Effective mass along ∇z from the ground state's density, in a body-centred tetragonal lattice with space group I4̄

In the infinite continuum, H = −∇² + (∇²√ρ)/√ρ has ground state √ρ, where

ρ = 1 − 0.2 C₁ − 0.4 C₂
C₁ = cos x cos z + cos y cos z
C₂ = cos(2x − y) sin z − cos(x + 2y) sin z

The coordinates are the phases of the reciprocal basis vectors, in which ∇² = ∂x² + ∂y² + 1.5∂z². For small k along ∇z the lowest band is φ|k|². Bound φ = m/m*, which is also a mean-field condensate's superfluid fraction at this density.

Bounds are rounded outwards (lower ones down, upper ones up). Percentages come from the printed numbers.

For periodic u, the state √ρ exp(iκ(z + u)) has energy κ²J, where J = ⟨ρ|∇(z + u)|²⟩ is a mean over the cell. The best u is exact to order κ², so φ = min J/1.5. Subdividing the cell proves 0.16 ≤ ρ ≤ 1.84, so φ ≥ 0.16. By Cauchy–Schwarz, any conserved current also gives a lower bound. A uniform one gives φ ≥ 1/⟨1/ρ⟩ ≥ 0.86, and straight streamlines (Leggett) the mean of each line's harmonic mean, φ ≥ 0.88. At fixed z, ρ averages to 1, so no u(z) improves on φ ≤ 1.

Any u has a residual r = ∇·ρ∇(z + u), and correcting it would lower J by exactly ⟨r (−∇·ρ∇)⁻¹ r⟩. Replacing ρ there by its extremes puts the minimum between J − R/0.16 and J − R/1.84, where R = ⟨r (−∇²)⁻¹ r⟩. These 15 waves are needed, with −∇²f = tf:

wave | t | mean square
f₁ = cos x sin z + cos y sin z | 2.5 | 1/2
f₂ = cos(2x − y) cos z − cos(x + 2y) cos z | 6.5 | 1/2
f₃ = sin x sin y | 2 | 1/4
f₄ = cos 2x − cos 2y | 4 | 1
f₅ = sin 2z | 6 | 1/2
f₆ = sin 2x sin 2y | 8 | 1/4
f₇ = sin x sin y cos 2z | 8 | 1/8
f₈ = cos x cos y sin 2z | 8 | 1/8
f₉ = cos(3x − y) − cos(x + 3y) | 10 | 1
f₁₀ = cos 2x cos 2z − cos 2y cos 2z | 10 | 1/2
f₁₁ = cos 2x sin 2z + cos 2y sin 2z | 10 | 1/2
f₁₂ = sin 2x sin 2y cos 2z | 14 | 1/8
f₁₃ = cos(3x + y) sin 2z + cos(x − 3y) sin 2z | 16 | 1/2
f₁₄ = cos(3x − y) cos 2z − cos(x + 3y) cos 2z | 16 | 1/2
f₁₅ = cos(4x − 2y) sin 2z + cos(2x + 4y) sin 2z | 26 | 1/2

∇z·∇C₁ = −1.5 f₁ and ∇z·∇C₂ = 1.5 f₂. So u = 0 has r = 0.3 f₁ − 0.6 f₂ and R = 0.3²×(1/2)/2.5 + 0.6²×(1/2)/6.5 ≈ 0.04569, giving 0.809 ≤ φ ≤ 0.984, which gains nothing from below. Next vary u in f₁ and f₂.

−∇·(C₁∇f₁) = (3/2) f₅ + 4 f₈ + (5/4) f₁₁
−∇·(C₂∇f₁) = −(1/2) f₃ + f₆ − f₇ + (3/4) f₉ − (3/4) f₁₀ − (5/2) f₁₂ − (3/2) f₁₄
−∇·(C₁∇f₂) = (3/2) f₃ + f₄ + 3 f₆ + 3 f₇ + (7/4) f₉ + (7/4) f₁₀ + (9/2) f₁₂ + (5/2) f₁₄
−∇·(C₂∇f₂) = (3/2) f₅ − 4 f₁₃ + (13/4) f₁₅

With coefficients c₁ and c₂, J = 1.5 − 0.3 c₁ + 0.6 c₂ + 1.25 c₁² + 3.25 c₂². Near its minimum, u = 0.12 f₁ − 0.09 f₂ has J ≈ 1.4543 and
r = −0.015 f₂ − 0.051 f₃ − 0.018 f₄ − 0.018 f₅ − 0.006 f₆ − 0.102 f₇ + 0.096 f₈ + 0.0045 f₉ − 0.0675 f₁₀ + 0.03 f₁₁ − 0.201 f₁₂ + 0.144 f₁₃ − 0.117 f₁₄ − 0.117 f₁₅.
Then R ≈ 0.00273 (its largest parts being 24% from f₁₃, 16% from f₁₄ and 13% from f₁₂), so 0.958 ≤ φ ≤ 0.969. The best u has the symmetry of ∇z·∇ρ, and all such waves up to a cutoff give:

symmetrized waves in u | J/1.5 ≤ | φ ≥ | φ ≤ | width/(1 − φ) | time
9 with t ≤ 6.5 | 0.9693 | 0.9591 | 0.9684 | 28% | 6 ms
20 with t ≤ 14 | 0.9686 | 0.9621 | 0.9681 | 18% | 2 ms
44 with t ≤ 22 | 0.9678 | 0.9657 | 0.9676 | 5.8% | 1 ms
105 with t ≤ 38.5 | 0.96733 | 0.96713 | 0.96732 | 0.58% | 3 ms
246 with t ≤ 66.5 | 0.967288 | 0.967264 | 0.967286 | 0.067% | 7 ms
488 with t ≤ 106 | 0.9672819 | 0.9672793 | 0.9672817 | 0.0073% | 20 ms

So 1.0338249 ≤ m*/m ≤ 1.0338276. Second order in ρ − 1 gives 1 − 0.04569/1.5, which is provably too high, by about 6.9% of 1 − φ. Along ∇x, φ lies in [0.9625, 0.9627], so that direction is heavier.

Changing the modulation gives:

ρ | second order | certified φ
1 − 0.1 C₁ − 0.2 C₂ | 0.9924 | [0.9922, 0.9923]
1 − 0.4 C₂ | 0.9815 | [0.9805, 0.9806]
1 − 0.2 C₁ | 0.9880 | [0.9877, 0.9878]